An interlayer exciton

The carriers' planes are d = 0.5 apart, so v = 1/√(r² + 0.25). In excitonic units the relative motion in the continuum plane has H = −½∇² + V, with V = −v. Enclose E, the lowest level with angular momentum m = 0.

Bounds are rounded outwards (lower ones down, upper ones up), and coefficients so as to lower each tangent and raise the parabola. Gaps and percentages come from the printed numbers.

Near 0, v ≈ 2 − 4r², and far out v ≈ 1/r − 0.125/r³. Since V ≥ −1/r, the Coulomb level with no nodes, n = 1/2, gives E ≥ −1²/(2·0.5²) = −2. V is convex in 1/r, so it lies above its tangent at r = 0.58, −0.557 − 0.4346/r. Hence E ≥ −0.557 − 0.4346²/(2·0.5²) ≥ −0.935. V is concave in r², so it lies below the parabola −1.096 + 0.2276r² that touches at r = 1.2. Its frequency is ω = √0.4552, so E ≤ −1.096 + ω ≤ −0.421.

The positive function ψ = (r + 0.51)^(0.612) exp(−1.2r) has
  Hψ/ψ = V − 0.72 + 1.3344/(r + 0.51) + 0.118728/(r + 0.51)².
Interval arithmetic shows that this exceeds −0.722 everywhere, so by Barta's theorem E does too.
Some values, each from the unrounded v:
r | r·v | V | tangent | parabola | Hψ/ψ
0.04 | 0.0797 | −1.99 | −11.4 | −1.10 | 0.105
0.1 | 0.196 | −1.96 | −4.90 | −1.09 | −0.175
0.3 | 0.514 | −1.71 | −2.01 | −1.08 | −0.607
0.6 | 0.768 | −1.28 | −1.28 | −1.01 | −0.702
0.9 | 0.874 | −0.971 | −1.04 | −0.912 | −0.685
1 | 0.894 | −0.894 | −0.992 | −0.868 | −0.679
2 | 0.970 | −0.485 | −0.774 | −0.186 | −0.655
3 | 0.986 | −0.329 | −0.702 | 0.952 | −0.659
6 | 0.997 | −0.166 | −0.629 | 7.10 | −0.678

Temple's E ≥ ⟨H⟩ − variance/(ρ − ⟨H⟩) needs a floor ρ under all but one level of m = 0. The tangent at r = 2.5, with n = 3/2, gives −0.0151 − 0.9429²/(2·1.5²) ≥ −0.2127. That is used as ρ. The trial φ = (1 + 1.3r)exp(−1.3r) has Hφ = (1.69 − 1.0985r)exp(−1.3r) + Vφ, so ⟨H⟩ ≈ 0.28167 − 0.93651 = −0.65484, the first term being kinetic, with variance 0.00181. Subtracting 0.00181/0.442 gives E ≥ −0.6590.

Lehmann's and Ritz's bounds from (1 + αr)exp(−αr), with a geometric sequence of α chosen afresh in each row. The moments (uncertified) are Ritz's, and the variance is that of the mixture with the highest Temple bound. Gaps are relative to the binding at the best upper bound.
functions | first α | ratio | ⟨r⟩ | ⟨v⟩ | variance | lower | upper | gap/binding | seconds, given the α
1 | 1.3 | – | 1.20 | 0.937 | 0.0018 | −0.6590 | −0.6548 | 0.0064 | 0.02
2 | 1.4 | 3 | 1.12 | 0.973 | 7.7e-4 | −0.6563 | −0.6545 | 0.0027 | 0.03
3 | 1.2 | 1.5 | 1.17 | 0.953 | 4.2e-4 | −0.65627 | −0.65545 | 0.0013 | 0.03
5 | 0.9 | 1.5 | 1.17 | 0.953 | 7.4e-6 | −0.655485 | −0.655474 | 1.7e-5 | 0.04
8 | 1 | 1.3 | 1.17 | 0.953 | 1.8e-7 | −0.65547660 | −0.65547623 | 5.6e-7 | 0.07

So −0.65547660 ≤ E ≤ −0.65547623. Half of the variance comes from r < 0.45 with one function, and from r < 0.86 with 8. Relative to the binding energy, the earlier lower bounds fall short of the best upper one by 205% (Coulomb), 43% (tangent) and 10% (Barta).

Varying d:
d | tangent | parabola | lower | upper
0.175 | −1.537 | −0.484 | −1.06758 | −1.06756
0.35 | −1.142 | −0.452 | −0.78868 | −0.78867
0.5 | −0.935 | −0.421 | −0.65548 | −0.65547
0.7 | −0.757 | −0.383 | −0.54103 | −0.54102
1.4 | −0.4586 | −0.2851 | −0.34692 | −0.34691